First stop band for sound in a laminate of four layers

Longitudinal waves cross an infinite laminate of period 1, obeying −(p u′)′ = λ w u with λ = (2πν)². Its layers have thicknesses d = 0.4, 0.1, 0.2 and 0.3, moduli p = 5, 2, 50 and 10, and densities w = 1, 8, 3 and 1.5. Bound the frequencies ν₁ and ν₂ at the edges of the first gap.

Bounds are rounded outwards (lower ones down, upper ones up). Percentages come from the printed numbers, and those after “at least” are rounded down.

The edges are the two lowest antiperiodic eigenvalues λⱼ = 1/xⱼ, and by Hadamard's theorem the period's transfer matrix has (2 + tr T)/4 = Π(1 − λxⱼ). A layer with r = d/p, m = wd and φ² = λrm multiplies (u, pu′) by [[cos φ, r sin φ/φ], [−λm sin φ/φ, cos φ]]. The running product T is a power series with exact rational coefficients, shown here cut short and rounded:

through layer | r | m | T₁₁ | T₁₂ | T₂₁ | T₂₂
1 | 0.08 | 0.4 | 1 − 0.016λ + 4.2667×10⁻⁵λ² | 0.08 − 0.00042667λ | −0.4λ + 0.0021333λ² | 1 − 0.016λ + 4.2667×10⁻⁵λ²
2 | 0.05 | 0.8 | 1 − 0.056λ + 0.00066933λ² | 0.13 − 0.00316λ | −1.2λ + 0.028267λ² | 1 − 0.1λ + 0.0011973λ²
3 | 0.004 | 0.6 | 1 − 0.062λ + 0.00085176λ² | 0.134 − 0.0037176λ | −1.8λ + 0.063547λ² | 1 − 0.1792λ + 0.0032448λ²
4 | 0.03 | 0.45 | 1 − 0.12275λ + 0.0033058λ² | 0.164 − 0.0100656λ | −2.25λ + 0.10461λ² | 1 − 0.24625λ + 0.0062706λ²

The full, unrounded product has
(2 + tr T)/4 ≈ 1 − 0.09225 λ + 0.002394079 λ² − 2.446880×10⁻⁵ λ³ + 1.326175×10⁻⁷ λ⁴ − 4.438331×10⁻¹⁰ λ⁵ + …

The xⱼ are the Green's operator's eigenvalues, all positive, and Newton's identities give its traces sₙ = Σ xⱼⁿ:
s₁ = Σr Σm/4 = 0.164×2.25/4 = 0.09225
s₂ ≈ 0.09225 s₁ − 0.002394079 × 2 ≈ 0.003721905
s₃ ≈ 0.09225 s₂ − 0.002394079 s₁ + 2.446880×10⁻⁵ × 3 ≈ 0.0001958983
s₄ ≈ 0.09225 s₃ − 0.002394079 s₂ + 2.446880×10⁻⁵ s₁ − 1.326175×10⁻⁷ × 4 ≈ 1.088786×10⁻⁵
s₅ ≈ 0.09225 s₄ − 0.002394079 s₃ + 2.446880×10⁻⁵ s₂ − 1.326175×10⁻⁷ s₁ + 4.438331×10⁻¹⁰ × 5 ≈ 6.164648×10⁻⁷

Since x₁ ≤ s₁, ν₁ ≥ 0.524 (Lyapunov, Krein). The ratio sₙ/sₙ₋₁ bounds x₁ from below, being a weighted mean of the xⱼ. Likewise the roots of (s₃ − xs₂)(s₅ − xs₄) = (s₄ − xs₃)² are Ritz values, and bound x₁ and x₂ from below. From these s₂ to s₅, x² − 0.0752107x + 0.00103328 ≈ 0, so x₁ ≥ 0.057121 and x₂ ≥ 0.0180. Each leaves less of s₅ for the other: x₁⁵ + x₂⁵ ≤ s₅, with x₂ ≤ x₁, gives x₁ ≤ 0.057243 and x₂ ≤ 0.0243. The exact traces confirm all four. Without rounding, in terms of ν = 1/(2π√x), and ending at other traces, against a true gap of about 0.44788 (uncertified, from the roots of 2 + tr T):

last trace | ν₁ | ν₂ | share of the gap proved
1 | ≥ 0.524 | ≥ 0.741 | none
2 | [0.644, 0.793] | ≥ 0.766 | none
3 | [0.660, 0.694] | ≥ 0.828 | 29.9%
4 | [0.6641, 0.6715] | [0.904, 1.673] | 51.9%
5 | [0.66522, 0.66592] | [1.02, 1.19] | 79.1%
6 | [0.665384, 0.665433] | [1.088, 1.126] | 94.3%
7 | [0.6653968, 0.6654002] | [1.1081, 1.1155] | 98.8%
8 | [0.6653977, 0.6653980] | [1.1122, 1.1137] | 99.8%
9 | [0.6653977, 0.6653978] | [1.11307, 1.11336] | 99.95%

Nine traces take 7 ms and forbid 0.6653978 < ν < 1.11307, a band 50% as wide as its central frequency. By their upper bounds, the two edges supply at least 62% and 22% of s₁, and 95% and 4.3% of s₃. The travel time is Σ√(rm) ≈ 0.179 + 0.200 + 0.0490 + 0.116, so Bragg's condition gives ν ≈ 0.919, inside the gap.